A particle in a polyomino of 15 squares with one partition

· · · · A B C
D E F G H I ·
J K L M N O ·

A to O are unit squares. A wall of zero thickness stands between F and L. Bound the lowest eigenvalue λ of the continuum −∇² in the lettered region, with ψ = 0 on its walls. Where is the coarse lower bound's slack?

Bounds are rounded outwards (lower ones down, upper ones up). Gaps come from the printed bounds.

Enlarging the region lowers λ, so the enclosing 7×3 box gives λ ≥ π²(1/49 + 1/9) ≥ 1.298. Rounding it into a disc of the same area 15 also lowers it (Faber–Krahn), so λ ≥ 2.4048²π/15 ≥ 1.211. Along a wall-to-wall chord of length ℓ, the kinetic energy is at least π²/ℓ² per unit probability. Summed over the axis-parallel chords through a point, 1/ℓ² is 1/36 + 1/9 = 5/36 in H, I, N and O; 1/9 + 1/9 = 2/9 in A and B; 1/36 + 1/4 = 5/18 in D, E, G, J, K and M; 1/36 + 1 = 37/36 in F and L; 1/9 + 1 = 10/9 in C. So λ ≥ 5π²/36 ≥ 1.370.

The inscribed 2×3 rectangle ABHINO gives λ ≤ 13π²/36 ≤ 3.565. A better trial state mixes the normalized ground states of three rectangles, each extended by zero: u₁ on ABHINO (2×3, level 3.565), u₂ on GHIMNO (3×2, level 3.565) and u₃ on DEFGHI (6×1, level 10.15). Where they overlap, (∫uᵢuⱼ, ∫∇uᵢ·∇uⱼ) is (0.656, 1.44) for u₁u₂; (0.256, 0.352) for u₁u₃; (0.360, 0.988) for u₂u₃. These are rounded to the safe side, and ψ = 10u₁ + 10u₂ + u₃ has ∫ψ² ≥ 344.52 and ∫|∇ψ|² ≤ 1037.95, so λ ≤ 3.013.

Hersch's method gives each shared edge its own number p, and adds p∫ψ² over that edge to the energy on one side and −p∫ψ² on the other, which changes nothing in total. Each square then separates into intervals with these Robin coefficients at their ends (∞ at walls), and λ is at least the lowest square's level. The table gives each interval's two coefficients and its ground state, with rounded constants and coordinates measured within the square, and adds up the exact levels, each rounded down.

square | x ends: ground state | y ends: ground state | level ≥
A | (∞, 0.32): sin(1.75x) | (−1.19, ∞): sinh(0.769(1−y)) | 3.067 − 0.593 = 2.474
B | (−0.32, 2.74): sin(0.912(1−x) + 0.32) | (−0.38, ∞): sin(1.28(1−y)) | 0.831 + 1.645 = 2.476
C | (−2.74, ∞): sinh(2.72(1−x)) | (∞, ∞): sin(πy) | −7.378 + 9.869 = 2.491
D | (∞, −1): x | (0.01, ∞): sin(1.58(1−y)) | 2.487
E | (1, −0.46): sin(0.260x + 0.25) | (−0.03, ∞): sin(1.55(1−y)) | 0.067 + 2.407 = 2.474
F | (0.46, −2.7): cosh(2.72x + 0.17) | (∞, ∞): sin(πy) | −7.382 + 9.869 = 2.487
G | (2.7, −0.95): sinh(0.722x + 0.27) | (0.28, ∞): sin(1.73(1−y)) | −0.522 + 2.996 = 2.474
H | (0.95, 0.39): cos(1.07x − 0.72) | (0.42, 1.19): cos(1.15y − 0.35) | 1.151 + 1.326 = 2.477
I | (−0.39, ∞): sin(1.27(1−x)) | (0.54, 0.38): cos(0.921y − 0.53) | 1.622 + 0.848 = 2.470
J | (∞, −0.99): sin(0.173x) | (∞, −0.01): sin(1.56y) | 0.029 + 2.447 = 2.476
K | (0.99, −0.52): sinh(0.197x + 0.20) | (∞, 0.03): sin(1.59y) | −0.039 + 2.527 = 2.488
L | (0.52, −2.7): cosh(2.72x + 0.19) | (∞, ∞): sin(πy) | −7.378 + 9.869 = 2.491
M | (2.7, −0.44): sin(0.775x + 0.28) | (∞, −0.28): sin(1.37y) | 0.600 + 1.874 = 2.474
N | (0.44, 0.56): cos(0.959x − 0.43) | (∞, −0.42): sin(1.25y) | 0.919 + 1.551 = 2.470
O | (−0.56, ∞): sin(1.10(1−x)) | (∞, −0.54): sin(1.12y) | 1.209 + 1.259 = 2.468

Hence λ ≥ 2.468, set by O. Subdividing tightens this. Each row below uses the optimal p on its grid for the lower bound, and Rayleigh–Ritz with piecewise biquadratic functions for the upper one. Graded parts grow as 1:3:5:… from both ends.

parts per side | numbers p | functions | lower | upper | gap/upper | time
1 | 19 | 38 | 2.474 | 2.680 | 7.7% | 6 ms
2 equal | 98 | 196 | 2.542 | 2.652 | 4.1% | 20 ms
4 equal | 436 | 872 | 2.587 | 2.642 | 2.1% | 40 ms
8 equal | 1832 | 3664 | 2.611 | 2.637 | 0.99% | 0.2 s
8 graded | 1832 | 3664 | 2.621 | 2.635 | 0.53% | 0.1 s
16 graded | 7504 | 15008 | 2.6297 | 2.6334 | 0.14% | 0.9 s

The certificate's 2.468 closes 87% of the gap between the chords' 1.370 and the upper bound 2.6334.

With undivided squares, the best p makes all 15 levels equal, and their Lagrange multipliers act as probabilities. On the best trial state the 15 inequalities have a total slack of 2.6334 − 2.474 ≈ 0.16. The shares, uncertified, are:

square | multiplier | trial probability | slack
H | 35.4% | 35.4% | 51.4%
N | 15.4% | 17.0% | 1.8%
I | 15.2% | 16.6% | 4.2%
G | 9.0% | 7.7% | 12.1%
O | 4.9% | 6.1% | 0.1%
M | 7.2% | 6.0% | 7.9%
A | 6.2% | 5.8% | 7.4%
B | 6.0% | 5.1% | 9.8%
F | 0.2% | 0.1% | 2.0%
L | 0.3% | 0.1% | 2.0%
C | 0.2% | 0.1% | 1.2%
the other four together | <0.1% | <0.1% | 0.1%